Low levels of a Klapisch-type model potential, bounded by tangent power laws

In the continuum in three dimensions, H = −½∇² + V(r) in atomic units, with V(r) = −(1 + 10e^(−4r) + 2r e^(−2r))/r. A level (n,ℓ) has n radial nodes and angular momentum ℓ. Bound (0,0), (0,1), (1,0), (0,2), (1,1), (0,3), (2,1) and (1,3), with errors relative to each level's binding energy.

Bounds are rounded outwards (lower ones down, upper ones up). Errors and gaps come from the printed numbers.

Here V′ = 1/r² + 4e^(−2r) + 10(1 + 4r)e^(−4r)/r² is positive, and V″ = −2/r³ − 8e^(−2r) − 20(1 + 4r + 8r²)e^(−4r)/r³. If V is a convex function of h(r), each tangent c + a h lies below V and bounds every level from below, by min–max. Concavity gives upper bounds. Any contact radius t is valid. The tables round the best t, and give the tangent's a and c, the level in the potential a h, and the bound that results. Errors are measured from the middle of the node count's intervals, in the last table.

For h = −1/r, rV″ + 2V′ = 8(1 − r − 20e^(−2r))e^(−2r) is negative, so V is concave in h. Then a = 1 + 4t²e^(−2t) + (10 + 40t)e^(−4t) and c = (4t − 2)e^(−2t) + 40e^(−4t). The Coulomb levels give E ≤ c − 0.5a²/N², with N = n + ℓ + 1. This is best where t³V′ = t + 4t³e^(−2t) + 10t(1 + 4t)e^(−4t) equals N².
level | N | t | a | c | level of a h | upper | error
(0,0) | 1 | 0.096 | 10.4573 | 25.91 | −54.68 | −28.7 | 7.6%
(0,1) | 2 | 3.9 | 1.025 | 0.0056 | −0.1313 | −0.125 | 27%
(1,0) | 2 | 3.9 | 1.025 | 0.0056 | −0.1313 | −0.125 | 85%
(0,2) | 3 | 9 | 1.0000 | 0.000001 | −0.055556 | −0.05555 | 0.26%
(1,1) | 3 | 9 | 1.000 | 5×10⁻⁷ | −0.05556 | −0.0555 | 19%
(0,3) | 4 | 16 | 1.000000 | 8×10⁻¹³ | −0.03125000 | −0.0312499 | 0.0037%
(2,1) | 4 | 16 | 1.000 | 8×10⁻¹³ | −0.03125 | −0.0312 | 15%
(1,3) | 5 | 25 | 1.0000000 | 2×10⁻²⁰ | −0.020000000 | −0.01999999 | 0.0044%

From below, V ≥ −11/r gives E ≥ −60.5/N²: −60.5 for (0,0), −15.2 for (0,1), −15.2 for (1,0), −6.73 for (0,2), −6.73 for (1,1), −3.79 for (0,3), −3.79 for (2,1) and −2.42 for (1,3).

A validated node count gives the true levels. They are shown with the gap between the best bounds above, the uncertified mean radius, and the local power 1 + rV″/V′ there:
level | E between | envelope gap | ⟨r⟩ | power
(0,0) | −31.05 and −31.04 | 102% | 0.148 | −1.19
(0,1) | −0.1705 and −0.1704 | 8840% | 3.22 | −1.28
(1,0) | −0.8119 and −0.8118 | 1860% | 1.20 | −2.05
(0,2) | −0.055698 and −0.055697 | 12000% | 10.4 | −1.00
(1,1) | −0.06871 and −0.06870 | 9710% | 9.84 | −1.00
(0,3) | −0.03125106 and −0.03125104 | 12000% | 18.0 | −1.00
(2,1) | −0.03665 and −0.03664 | 10300% | 19.4 | −1.00
(1,3) | −0.02000087 and −0.02000086 | 12000% | 31.5 | −1.00

Of the seven steps between these levels in order of energy, the envelopes prove (0,0) < (1,0). Concavity in −1/r itself (Baumgartner–Grosse–Martin) puts (1,0) below (0,1) and (1,1) below (0,2), in fact by 0.64 and 0.013.